Local energies for hard-core bosons on a graph of eight sites and 14 bonds

The bonds ⟨ij⟩ are 1–2, 1–3, 1–4, 2–4, 2–5, 2–6, 3–6, 3–7, 3–8, 4–5, 4–7, 5–8, 6–8, 7–8. N bosons, at most one to a site, have H = Σ [V nᵢnⱼ − t(bᵢ†bⱼ + bⱼ†bᵢ)]. Enclose the lowest eigenvalue E₀ for
  (a) N = 6; t = 2; V = 1
  (b) N = 6; t = 3; V = 1

Bounds are rounded outwards (lower ones down, upper ones up). Percentages come from the rounded numbers as printed.

(a) No off-diagonal element is positive, so by Perron–Frobenius some ground state is nonnegative and has every symmetry. Up to the site permutations (1 6 5 7)(2 8 4 3) and (1 5)(3 8), the amplitudes (with their weights) are ψ₁ on 11111100 (8), ψ₂ on 11111001 (2), ψ₃ on 11110110 (4), ψ₄ on 11110101 (4), ψ₅ on 11101110 (4), ψ₆ on 11101011 (4), ψ₇ on 11011110 (2). The weight w counts the configurations that share an amplitude. H is symmetric for the squared norm Σ wψ², and ⟨H⟩ = Σ wψ(Hψ)/Σ wψ². On the amplitudes, H acts as
  (Hψ)₁ = 6ψ₁ − 2ψ₂ − 2ψ₄ − 2ψ₅ − 2ψ₇
  (Hψ)₂ = −8ψ₁ + 8ψ₂ − 4ψ₆
  (Hψ)₃ = 8ψ₃ − 4ψ₄ − 4ψ₅ − 2ψ₆
  (Hψ)₄ = −4ψ₁ − 4ψ₃ + 8ψ₄ − 4ψ₆
  (Hψ)₅ = −4ψ₁ − 4ψ₃ + 2ψ₅ − 4ψ₆
  (Hψ)₆ = −2ψ₂ − 2ψ₃ − 4ψ₄ − 4ψ₅ + 7ψ₆ − 2ψ₇
  (Hψ)₇ = −8ψ₁ − 4ψ₆ + 7ψ₇
The row sums are −2, −4, −2, −4, −10, −7, −5, so E₀ ≥ −10 (Gershgorin).

For any positive ψ, the lowest level is a weighted average of the entry-by-entry ratios Hψ/ψ, as the overlap of ψ with that nonnegative ground state shows. So the least ratio is a lower bound (Barta), while ⟨H⟩ is an upper bound. ψ = (3, 3, 3, 3, 5, 4, 4) gives Hψ = (−12, −16, −16, −16, −30, −24, −12), with ratios of about −4, −5.33, −5.33, −5.33, −6, −6, −3. The least gives E₀ ≥ −6, and ⟨H⟩ = (−288 − 96 − 192 − 192 − 600 − 384 − 96)/(72 + 18 + 36 + 36 + 100 + 64 + 32) = −924/179 ≤ −5.1620.

ψ = (9, 10, 12, 11, 19, 15, 11) gives Hψ = (−48, −52, −54, −56, −106, −81, −55), with ratios of about −5.33, −5.2, −4.5, −5.09, −5.58, −5.4, −5. The least gives E₀ ≥ −106/19 ≥ −5.5790, and ⟨H⟩ = (−3456 − 1040 − 2592 − 2464 − 8056 − 4860 − 1210)/(648 + 200 + 576 + 484 + 1444 + 900 + 242) ≤ −5.2688.

ψ = (39, 43, 49, 46, 84, 65, 47) gives Hψ = (−206, −228, −258, −244, −444, −343, −243), with ratios of about −5.28, −5.30, −5.27, −5.30, −5.29, −5.28, −5.17. The least gives E₀ ≥ −122/23 ≥ −5.3044, and ⟨H⟩ = (−64272 − 19608 − 50568 − 44896 − 149184 − 89180 − 22842)/(12168 + 3698 + 9604 + 8464 + 28224 + 16900 + 4418) ≤ −5.2775.

Hence −5.3044 ≤ E₀ ≤ −5.2775, a gap of 0.24% of the trial energy's depth below the best unsymmetrized configuration (at 6). Numerically (uncertified) E₀ ≈ −5.2776, so the lower bound has over 99% of the slack.

(b) Now
  (Hψ)₁ = 5ψ₁ − 3ψ₂ − 3ψ₄ − 3ψ₅ − 3ψ₇
  (Hψ)₂ = −12ψ₁ + 8ψ₂ − 6ψ₆
  (Hψ)₃ = 8ψ₃ − 6ψ₄ − 6ψ₅ − 3ψ₆
  (Hψ)₄ = −6ψ₁ − 6ψ₃ + 8ψ₄ − 6ψ₆
  (Hψ)₅ = −6ψ₁ − 6ψ₃ − 6ψ₆
  (Hψ)₆ = −3ψ₂ − 3ψ₃ − 6ψ₄ − 6ψ₅ + 7ψ₆ − 3ψ₇
  (Hψ)₇ = −12ψ₁ − 6ψ₆ + 7ψ₇
The row sums are −7, −10, −7, −10, −18, −14, −11, so E₀ ≥ −18.

ψ = (3, 3, 3, 3, 5, 4, 4) gives Hψ = (−30, −36, −36, −36, −60, −50, −32), with ratios −10, −12, −12, −12, −12, −12.5, −8. The least gives E₀ ≥ −25/2 = −12.5, and ⟨H⟩ = (−720 − 216 − 432 − 432 − 1200 − 800 − 256)/(72 + 18 + 36 + 36 + 100 + 64 + 32) = −2028/179 ≤ −11.3296.

ψ = (10, 11, 13, 12, 20, 16, 12) gives Hψ = (−115, −128, −136, −138, −234, −188, −132), with ratios of about −11.5, −11.64, −10.46, −11.5, −11.7, −11.75, −11. The least gives E₀ ≥ −47/4 = −11.75, and ⟨H⟩ = (−9200 − 2816 − 7072 − 6624 − 18720 − 12032 − 3168)/(800 + 242 + 676 + 576 + 1600 + 1024 + 288) ≤ −11.4544.

ψ = (43, 48, 53, 51, 86, 69, 51) gives Hψ = (−493, −546, −605, −582, −990, −795, −573), with ratios of about −11.47, −11.375, −11.42, −11.41, −11.51, −11.52, −11.24. The least gives E₀ ≥ −265/23 ≥ −11.5218, and ⟨H⟩ = (−169592 − 52416 − 128260 − 118728 − 340560 − 219420 − 58446)/(14792 + 4608 + 11236 + 10404 + 29584 + 19044 + 5202) ≤ −11.4622.

Hence −11.5218 ≤ E₀ ≤ −11.4622, a gap of 0.34% of the trial energy's depth below the best unsymmetrized configuration (at 6). Numerically E₀ ≈ −11.4625, so the lower bound has over 99% of the slack.